Blume–Capel model on the close-packed bilayer, with J₁, J₁′, J₂ and D

The infinite close-packed bilayer consists of the integer points (x, y, z) with z = 0 or 1 and x − y ≡ z mod 3, with metric R² = x² + xy + y² + 2z². Each site has a spin S = 0 or ±1, and H = Σ J SᵢSⱼ + Σ D Sᵢ², counting each pair once, with couplings labelled by symmetry class.

class | R² | example | pairs per site
1 | 3 | (0,0,0) to (1,1,0), Δz = 0 | 3
1′ | 3 | (0,0,0) to (1,0,1), Δz = ±1 | 3/2
2 | 6 | (0,0,0) to (0,2,1) | 3/2

Bound the ground-state energy per site, E₀, for (J₁, J₁′, J₂, D) = (4, 1, 1, 5), (3, 3, 1, −1), (3, −3, −1, 1) and (−3, 2, −2, 6).

With spatial averages Q = ⟨S²⟩ and C = ⟨SᵢSⱼ⟩, the energy per site is E = 3J₁C₁ + (3/2)J₁′C₁′ + (3/2)J₂C₂ + DQ. An inequality that holds in every state of a small cluster can be averaged over all the cluster's symmetry images. That makes it a linear constraint on these moments in any configuration, periodic or not. Below, a, b, c, … are the values on a cluster's sites, in order, and brackets give the classes of their pairs. Each step adds a constraint that the last optimum violates, and minimizes E again. The steps were picked from a wider search, with the final certificate known.

For (4, 1, 1, 5), E = 5Q + 12C₁ + (3/2)C₁′ + (3/2)C₂. Term by term, E ≥ −15 at the moments (Q, C₁, C₁′, C₂) = (0, −1, −1, −1).
On the pair a (0,0,0), b (1,1,0) [in class 1], a² + b² + 2ab ≥ 0 in all 3² states, so L₁ = Q + C₁ ≥ 0. It was −1 at the last optimum; now linear programming gives E ≥ −10 at (1, −1, −1, −1).
On the equilateral triangle a (0,0,0), b (1,1,0), c (−1,2,0) [all pairs in class 1], ab + ac + bc ≥ −1 in all 3³ states, so L₂ = 1 + 3C₁ ≥ 0. It was −2; now E ≥ −16/3 at (1/3, −1/3, −1, −1).
On (0,0,0), (0,2,1) [in class 2], a² + b² + 2ab ≥ 0 in all 3² states, so L₃ = Q + C₂ ≥ 0. It was −2/3; now E ≥ −13/3 at (1/3, −1/3, −1, −1/3).
On (0,0,0), (1,0,1) [in class 1′], a² + b² + 2ab ≥ 0 in all 3² states, so L₄ = Q + C₁′ ≥ 0. It was −2/3; now E ≥ −10/3 at (1/3, −1/3, −1/3, −1/3).
On the tetrahedron a (0,0,0), b (1,1,0), c (−1,2,0), d (1,0,1) [ab, ac, bc in class 1; ad, bd in 1′; cd in 2], a² + b² + c² + 2ab + 2ac + ad + 2bc + bd + cd ≥ 0 in all 3⁴ states, so L₅ = 3Q + 6C₁ + 2C₁′ + C₂ ≥ 0. It was −2; now E ≥ −11/6 at (1/3, −1/3, 2/3, −1/3).
On a (2,−1,0), b (0,0,0), c (3,0,0), d (1,1,0), e (1,0,1), add these lines, whose means follow the arrows:
  a² + b² + c² + d² → 4Q
  3ad + 2(ab + ac + bd + cd) → 11C₁
  −be → −C₁′
  ce → C₂
Over 3⁵ states the least sum is −1, so L₆ = 1 + 4Q + 11C₁ − C₁′ + C₂ ≥ 0. It was −7/3; now E ≥ −2/3 at (13/33, −1/3, −1/11, 1).
The certificate is E + 2/3 = (1/6)L₂ + L₅ + (1/2)L₆, in which no term is negative. From above, a search of periodic cells suggests S = −1 where x ≡ 0 mod 3; S = +1 for 1; otherwise S = 0 (6-site cell). Per cell SᵢSⱼ sums to −6 over 18, 0 over 9 and 0 over 9 pairs, and the moments are (2/3, −1/3, 0, 0), so E₀ = −2/3.
Relative to the ordering energy (a uniformly random configuration’s energy minus this one’s), 10/3 + 2/3 = 4, the gap went 358%, 233%, 117%, 92%, 67%, 29%, 0, and dropping one constraint reopens it to 3.0% (L₂), 50% (L₅) or 29% (L₆). The simpler choice of S = −1 where x + y + z ≡ 0 mod 2; otherwise S = +1 (4-site cell) has moments (1, −1/3, 1/3, −1), so the certificate's nonzero term is L₅ = 2/3, and it lies 2/3 above the lower bound.

For (3, 3, 1, −1), E = −Q + 9C₁ + (9/2)C₁′ + (3/2)C₂. With L₁ to L₆, E ≥ −7 at (1, −1/3, −1, 1).
On (0,0,0), (1,1,0), (1,0,1) [ab in 1; ac, bc in 1′], ab + ac + bc ≥ −1 in all 3³ states, so L₇ = 1 + C₁ + 2C₁′ ≥ 0. It was −4/3; now E ≥ −61/10 at (1, −1/5, −2/5, −1).
On (0,0,0), (1,1,0), (0,2,1) [ab in 1; bc in 1′; ac in 2], ab + ac + bc ≥ −1 in all 3³ states, so L₈ = 1 + C₁ + C₁′ + C₂ ≥ 0. It was −3/5; now E ≥ −6 at (1, −1/3, −1/3, −1/3).
On a (0,0,0), b (1,1,0), c (−1,2,0), d (1,0,1), e (0,2,1), add:
  ab + ac + bc + de → 4C₁
  ad + bd + be + ce → 4C₁′
  ae + cd → 2C₂
Over 3⁵ states the least sum is −2, so L₉ = 1 + 2C₁ + 2C₁′ + C₂ ≥ 0. It was −2/3; now E ≥ −5 at (1, −1/3, −1/3, 1/3).
The certificate is E + 5 = (7/4)L₂ + (3/4)L₇ + (3/2)L₉ + (1 − Q). Take S = −1 where y + 2z ≡ 0, 1 mod 4; otherwise S = +1 (8-site cell). Per cell SᵢSⱼ sums to −8 over 24, −4 over 12 and 4 over 12 pairs, which matches the optimum, so E₀ = −5.
Relative to the ordering energy, −2/3 + 5 = 13/3, the gap went 46%, 25%, 23%, 0, and dropping one constraint reopens it to 20% (L₂), 12% (L₇) or 23% (L₉). For general couplings the multipliers are (4J₁ − J₁′ − 2J₂)/4 on L₂, (3J₁′ − 6J₂)/4 on L₇, 3J₂/2 on L₉ and −D on (1 − Q). Varying J₁′ alone, the proof holds for 2 ≤ J₁′ ≤ 10. Below 2 the structure is beaten by S = −1 where x + y + z ≡ 0 mod 2; otherwise S = +1 (4-site cell), with moments (1, −1/3, 1/3, −1). Above 10 it is beaten by S = −1 where z ≡ 1 mod 2; otherwise S = +1 (2-site cell), with moments (1, 1, −1, −1).

For (3, −3, −1, 1), E = Q + 9C₁ − (9/2)C₁′ − (3/2)C₂. With L₁ to L₉, E ≥ −25/3 at (2/3, −1/3, 1, 1).
On the sites of L₃, the integer N = a−b has ⟨N⟩ = 0 and ⟨N²⟩ = 2Q − 2C₂, so N(N−1) ≥ 0 gives L₁₀ = Q − C₂ ≥ 0. It was −1/3; now E ≥ −8 at (1, −1/3, 1, 1).
On the sites of L₇, (a+b−2c)(a+b−2c−1) ≥ 0 gives L₁₁ = 3Q + C₁ − 4C₁′ ≥ 0. It was −4/3; now E ≥ −13/2 at (1, −1/3, 2/3, 1).
On the sites of L₈, (a+b−2c)(a+b−2c−1) ≥ 0 gives L₁₂ = 3Q + C₁ − 2C₁′ − 2C₂ ≥ 0. It was −2/3; now E ≥ −6 at (1, −1/3, 2/3, 2/3).
On the sites of L₇, ab − ac − bc ≥ −1 in all 3³ states, so L₁₃ = 1 + C₁ − 2C₁′ ≥ 0. It was −2/3; now E ≥ −5 at (1, −1/3, 1/3, 1).
On the regular octahedron a (0,0,0), b (1,1,0), c (−1,2,0), d (1,0,1), e (−1,1,1), f (0,2,1) [ab, ac, bc, de, df, ef in 1; ad, ae, bd, bf, ce, cf in 1′; af, be, cd in 2], N = d+e+f−a−b−c has ⟨N⟩ = 0 and ⟨N²⟩ = 6Q + 12C₁ − 12C₁′ − 6C₂, so N(N−1) ≥ 0 gives L₁₄ = Q + 2C₁ − 2C₁′ − C₂ ≥ 0. It was −4/3; now E ≥ −3 at (1, −1/3, 1/3, −1/3).
The certificate is E + 3 = (7/4)L₂ + (3/4)L₁₃ + (3/2)L₁₄ + (1/2)(1 − Q). Take S = −1 where y ≡ 0, 1 mod 4; otherwise S = +1 (8-site cell). Per cell SᵢSⱼ sums to −8 over 24, 4 over 12 and −4 over 12 pairs, which matches the optimum, so E₀ = −3.
Relative to the ordering energy, 2/3 + 3 = 11/3, the gap went 145%, 136%, 95%, 82%, 55%, 0, and dropping one constraint reopens it to 8.3% (L₂), 9.5% (L₁₃) or 55% (L₁₄). For general couplings the multipliers are (4J₁ + J₁′ + 2J₂)/4 on L₂, (6J₂ − 3J₁′)/4 on L₁₃, −3J₂/2 on L₁₄ and (−3J₂ − 2D)/2 on (1 − Q). Varying J₁′ alone, the proof holds for −10 ≤ J₁′ ≤ −2. Below −10 the structure is beaten by S = +1 everywhere, with moments (1, 1, 1, 1). Above −2 it is beaten by S = −1 where x + y ≡ 0 mod 2; otherwise S = +1 (4-site cell), with moments (1, −1/3, −1/3, 1).

For (−3, 2, −2, 6), E = 6Q − 9C₁ + 3C₁′ − 3C₂. With L₁ to L₁₄, E ≥ −9 at (0, 1, 0, 0).
On the sites of L₁, (b−a)(b−a−1) ≥ 0 gives L₁₅ = Q − C₁ ≥ 0. It was −1, but (1, 1, −1, 1) still reaches −9.
On the sites of L₈, (2b+c−3a)(2b+c−3a−1) ≥ 0 gives L₁₆ = 7Q − 6C₁ + 2C₁′ − 3C₂ ≥ 0. It was −4; now E ≥ −5 at (1, 1, −1, −1/3).
On the sites of L₈, −ab − ac + bc ≥ −1 in all 3³ states, so L₁₇ = 1 − C₁ + C₁′ − C₂ ≥ 0. It was −2/3; now E ≥ −3 at (3/5, 3/5, −3/5, −1/5).
The certificate is E + 3 = 6L₁₅ + 3L₁₇. Take S = +1 everywhere. Per cell SᵢSⱼ sums to 6 over 6, 3 over 3 and 3 over 3 pairs, and the moments are (1, 1, 1, 1), so E₀ = −3.
Relative to the ordering energy, 4 + 3 = 7, the gap went 86%, 86%, 29%, 0, and dropping one constraint reopens it to 21% (L₁₅) or 29% (L₁₇).

The searches whose results were kept took 0.4 s.